Building the Kantorovich potential of three electrons on 8 sites of a honeycomb lattice

A finite lattice model has three electrons, at most one per site. Along two unit vectors at 60°, the sites are A (5,0), B (3,1), C (4,1), D (4,2), E (2,3), F (3,3), G (0,4), H (1,4):

        A
     B C
        D
     E F
  G H

The Coulomb pair energy 36/r is rounded to w = 36, 21, 18, 14, 12, 10, 10, 9, 8 at squared distances r² = 1, 3, 4, 7, 9, 12, 13, 16, 21. The mean occupations are ρ = A 0.5, B 0.4, C 0.9, D 0.4, E 0.2, F 0.2, G 0.2, H 0.2. A plan is a mixture of configurations (lists of occupied sites) with these means, and V is the least mean repulsion of any plan. No quantum state with these occupations has less.

The pair energies are
   B  C  D  E  F  G  H
A 21 36 21 12 14  8  9
B    36 21 21 18 12 14
C       36 18 21 10 12
D          21 36 10 14
E             36 21 36
F                14 21
G                   36

Given any potential u on the sites, call a configuration's repulsion minus its sum of u its net energy. If c is the lowest of the 56 net energies, averaging gives V ≥ c + Σ u_i ρ_i. Start from the Hartree potential Σ_{j≠i} w_ij ρ_j, rounded: u = A 58, B 64, C 59, D 68, E 58, F 62, G 36, H 45. The lowest is ABF, with c = 53 − 58 − 64 − 62 = −131, so V ≥ −131 + 175.1 = 44.1.

If every lowest configuration has at most k electrons in a set S, but ρ(S) > k, raising u on S by δ gains δ(ρ(S) − k), until a fuller configuration ties. Each step scans many sets for an S with a large gain. It lists the configurations that are lowest, then one that ties with them soonest and its present net energy. A site written twice counts double, and is raised by 2δ.
1. S = C has ρ = 0.9 but gets none from ABF. CFG has 1 there, at 45 − 59 − 62 − 36 = −112, so δ = 19. Now u = (58, 64, 78, 68, 58, 62, 36, 45), c = −131, V ≥ 61.2.
2. S = ABCDG has ρ = 2.4 but gets at most 2 from ABF, CFG, CFH. ABD has 3 there, at 63 − 58 − 64 − 68 = −127, so δ = 4. Now u = (62, 68, 82, 72, 58, 62, 40, 45), c = −139, V ≥ 62.8.
3. S = BCEH has ρ = 1.7 but gets 1 from ABD, ABF, CFG. BCF has 2 there, at 75 − 68 − 82 − 62 = −137, so δ = 2. Now u = (62, 70, 84, 72, 60, 62, 40, 47), c = −141, V ≥ 64.2.
4. S = AC has ρ = 1.4 but gets 1 from ABD, ABF, BCF, CDE, CDH, CFG. ACE has 2 there, at 66 − 62 − 84 − 60 = −140, so δ = 1. Now u = (63, 70, 85, 72, 60, 62, 40, 47), c = −142, V ≥ 64.6.
5. S = ABCGH has ρ = 2.2 but gets at most 2 from ABD, ABF, ACE, BCF, CDE, CDH, CFG. BCH has 3 there, at 62 − 70 − 85 − 47 = −140, so δ = 2. Now u = (65, 72, 87, 72, 60, 62, 42, 49), c = −146, V ≥ 65.
6. S = BCDEG has ρ = 2.1 but gets at most 2 from ABD, ABF, ACE, BCF, BCH, CDH, CFG. CDG has 3 there, at 56 − 87 − 72 − 42 = −145, so δ = 1. Now u = (65, 73, 88, 73, 61, 62, 43, 49), c = −148, V ≥ 65.1.
7. S = ABCCD has ρ = 3.1 but gets at most 3 from ABD, ACE, BCF, BCH, CDG, CDH, CFG. BCD has 4 there, at 93 − 73 − 88 − 73 = −141, so δ = 7. Now u = (72, 80, 102, 80, 61, 62, 43, 49), c = −169, V ≥ 65.8.
8. S = AFGH has ρ = 1.1 but gets at most 1 from ABD, ACE, BCD, BCF, BCH, CDG, CDH. ACH has 2 there, at 57 − 72 − 102 − 49 = −166, so δ = 3. Now u = (75, 80, 102, 80, 61, 65, 46, 52), c = −172, V ≥ 66.1.
9. S = ABCCD has ρ = 3.1 but gets 3 from ABD, ACE, ACH, BCF, BCH, CDG, CDH. BCD has 4 there, at 93 − 80 − 102 − 80 = −169, so δ = 3. Now u = (78, 83, 108, 83, 61, 65, 46, 52), c = −181, V ≥ 66.4.

The lowest configurations can now be mixed into ρ, and such a plan attains the bound:
probability | configuration | repulsion | sum of u
0.2 | ACE | 36 + 12 + 18 = 66 | 247
0.2 | ACH | 36 + 9 + 12 = 57 | 238
0.2 | BCF | 36 + 18 + 21 = 75 | 256
0.2 | CDG | 36 + 10 + 10 = 56 | 237
0.1 | ABD | 21 + 21 + 21 = 63 | 244
0.1 | BCD | 36 + 21 + 36 = 93 | 274
Hence V = 0.2·66 + 0.2·57 + 0.2·75 + 0.2·56 + 0.1·63 + 0.1·93 = 66.4, which is 21 below the mean field, Σ_{i<j} w_ij ρ_i ρ_j = 87.4. Relative to that 21, the gap was 106% initially, 17% after step 2, 6.7% after step 5, 2.9% after step 7 and 1.4% after step 8.

An error in the potential leaves the bound valid, at this price:
change | a lowest configuration | change in c | change in Σ u_i ρ_i | loss
u_C + 5 | ACE | −5 | 4.5 | 0.5
u_C − 5 | ABD | 0 | −4.5 | 4.5
u_B + 5 | ABD | −5 | 2 | 3
u_B − 5 | ACE | 0 | −2 | 2
u_E + 5 | ACE | −5 | 1 | 4
u_E − 5 | ABD | 0 | −1 | 1
u_G + 5 | CDG | −5 | 1 | 4
u_G − 5 | ABD | 0 | −1 | 1